The Hartree–Fock weight in trans-nitrous acid, from energy moments

trans-Nitrous acid, HONO, is a chain H–O–N–O′ with dihedral angle τ (0° is cis), with z pointing from O to N and H in the yz plane on the +y side. It has O–H = 0.97 Å, O–N = 1.40 Å, O′–N = 1.17 Å, ∠HON = 103°, ∠O′NO = 111° and τ = 180°. Ĥ is the Coulomb Hamiltonian of 14 electrons (10 more are frozen) in 10 orbitals: 6a′² 7a′² 8a′² 1a″² 9a′² 2a″² 10a′² of Hartree–Fock (RHF) in cc-pVDZ, and the lowest 3 of the 4 virtual combinations closest to the STO-3G space. Its rounded integrals define a finite-basis problem, not the continuum one. Energies are in mEh, with totals counted from E(RHF) = −204.658 Eh. The Fock levels are 6a′ −941 (37% on O′), 7a′ −784, 8a′ −725 (45% on O′), 1a″ −681 (40% on N), 9a′ −615 (47% on O), 2a″ −519 (67% on O), 10a′ −451 (46% on O′), 3a″ 158 (57% on N), 11a′ 431 (50% on N) and 12a′ 521 (58% on H). Percentages are uncertified weights of orbitals on atoms and, below, of vectors in excitations i → a of the RHF determinant (only the largest are listed).

ψ is the lowest of 2528 ¹A′ states (in Cs), with energy E₀. Bound w = |⟨Φ|ψ⟩|², for the RHF determinant Φ, from its Lanczos coefficients a_k (diagonal) and b_k, which encode its energy moments, and a sharp floor under the second level. Bounds are rounded outwards. Widths are taken from the printed bounds; other table entries, intermediate steps and diagnostics use unrounded values.

As exceptions, (V/D)², the share of the variance and the share of the slack come from the printed numbers.

The second ¹A′ level (62% 2a″ → 3a″), rounded down, is β = 195. A verified Cholesky factorization of Ĥ − β plus a rank-one term proves that only ψ lies below it (this step needs the whole matrix, and is not timed below). So w is Φ's whole weight below 195. These are the heaviest excitations in ψ, each with the norm V and mean energy D of its part of ĤΦ, and the first-order weight (V/D)² (all uncertified):
excitation | coupling V | energy D | (V/D)² | weight in ψ
1a″² → 3a″² | 132 | 1000 | 0.017 | 0.012
1a″ 2a″ → 3a″² | 93 | 1125 | 0.0068 | 0.011
2a″ 10a′ → 3a″ 11a′ | 100 | 965 | 0.011 | 0.010
2a″² → 3a″² | 91 | 1025 | 0.0079 | 0.010
10a′² → 11a′² | 86 | 1206 | 0.0051 | 0.0044

Their V² make up 35% of the variance, b₁² = 382.48². With a₁ = 0, Cantelli's inequality gives w ≥ 195²/(195² + 382.48²) ≈ 0.206. Next, a₂ = 1583.11, so the Ritz values are 791.555 ∓ √(791.555² + 382.48²) = −87.56 and 1670.67. As E₀ is below the first, averaging (Ĥ − 1670.67)² in Φ gives w ≤ (382.48² + 1670.67²)/1758.23² ≈ 0.951 (Gauss). For the other side, the pivots of the Lanczos matrix minus β start from d₁ = −195, with d₂ = 1583.11 − 195 + 382.48²/195 = 2138.3. Closing the chain with a* = β + b₂²/d₂ = 195 + 752.31²/2138.3 = 459.7 makes β an eigenvalue, with the levels −170.8, 195 and 2018.6 (Gauss–Radau) and the lowest eigenvector (1, −0.4467, 0.5329). No spectrum with these moments has less weight below β (Chebyshev–Markov–Stieltjes), so w ≥ 1/(1 + 0.4467² + 0.5329²) ≈ 0.674.

Repeating this for 10 steps (34 ms to find a_k and b_k), the lowest levels also enclose E₀ (Lehmann, Ritz). The last column uses the uncertified w = 0.91137:
k | a_k | b_k | d_k | a* | E₀ ≥ | E₀ ≤ | w ≥ | w ≤ | width/(1 − w)
1 | 0 | 382 | −195 | −555 | −750.3 | 0 | 0.206 | 1 | 9.0
2 | 1583 | 752 | 2138 | 460 | −170.9 | −87.5 | 0.674 | 0.951 | 3.1
3 | 2519 | 1372 | 2060 | 1109 | −122.3 | −99.7 | 0.828 | 0.932 | 1.2
4 | 3219 | 1526 | 2109 | 1299 | −111.0 | −103.6 | 0.880 | 0.922 | 0.47
5 | 3868 | 1882 | 2569 | 1573 | −107.5 | −104.8 | 0.900 | 0.918 | 0.20
6 | 3789 | 1874 | 2215 | 1780 | −106.4 | −105.3 | 0.9075 | 0.9155 | 0.090
7 | 4201 | 3028 | 2421 | 3981 | −106.15 | −105.53 | 0.9092 | 0.9144 | 0.059
8 | 7142 | 2998 | 3160 | 3039 | −106.01 | −105.68 | 0.9103 | 0.9134 | 0.035
9 | 5159 | 2226 | 2120 | 2531 | −105.95 | −105.79 | 0.9108 | 0.9126 | 0.020
10 | 4655 | 2393 | 2124 | 2892 | −105.920 | −105.841 | 0.91114 | 0.91204 | 0.010

At k = 3, 80% of the slack is in the lower bound, whose spectrum puts 0.12 at 195. The true second level has 0.0069, and the heaviest excited levels have 0.0069 at 196 (62% 2a″ → 3a″), 0.0079 at 522 (48% 9a′ → 11a′) and 0.0081 at 794 (18% 6a′ → 11a′), uncertified. Lowering β to 45 or −46 would leave w ≥ 0.639 or 0.209. Knowing E₀ = −105.90 would give Eckart's w ≥ 195/300.90 ≈ 0.648, and Gordon's w ≤ 1/(1 + (105.90/382.48)²) ≈ 0.929, and then [0.874, 0.918] at k = 2, [0.900, 0.915] at k = 3 and [0.9083, 0.9131] at k = 4.

Varying O′–N, with new orbitals each time:
O′–N | b₁ | a₂ | b₂ | β | w ≥ (Cantelli) | w at k = 2 | w later | heaviest excitation
1.00 Å | 390 | 1746 | 740 | 256 | 0.301 | [0.767, 0.957] | [0.9304, 0.9350] at k = 6 | 1.2% 1a″² → 3a″²
1.17 Å | 382 | 1583 | 752 | 195 | 0.206 | [0.674, 0.951] | [0.9103, 0.9134] at k = 8 | 1.2% 1a″² → 3a″²
1.40 Å | 463 | 1646 | 874 | 94 | 0.039 | [0.418, 0.936] | [0.8628, 0.8662] at k = 10 | 3.4% 2a″² → 3a″²
1.60 Å | 437 | 1482 | 856 | −11 | none | [0.138, 0.931] | [0.6631, 0.6662] at k = 14 | 10% 2a″ → 3a″
1.90 Å | 338 | 1496 | 839 | −81 | none | [0, 0.956] | [0.1675, 0.1715] at k = 16 | 28% 2a″ 10a′ → 3a″ 11a′

So w falls at each step from 1.00 Å to 1.90 Å.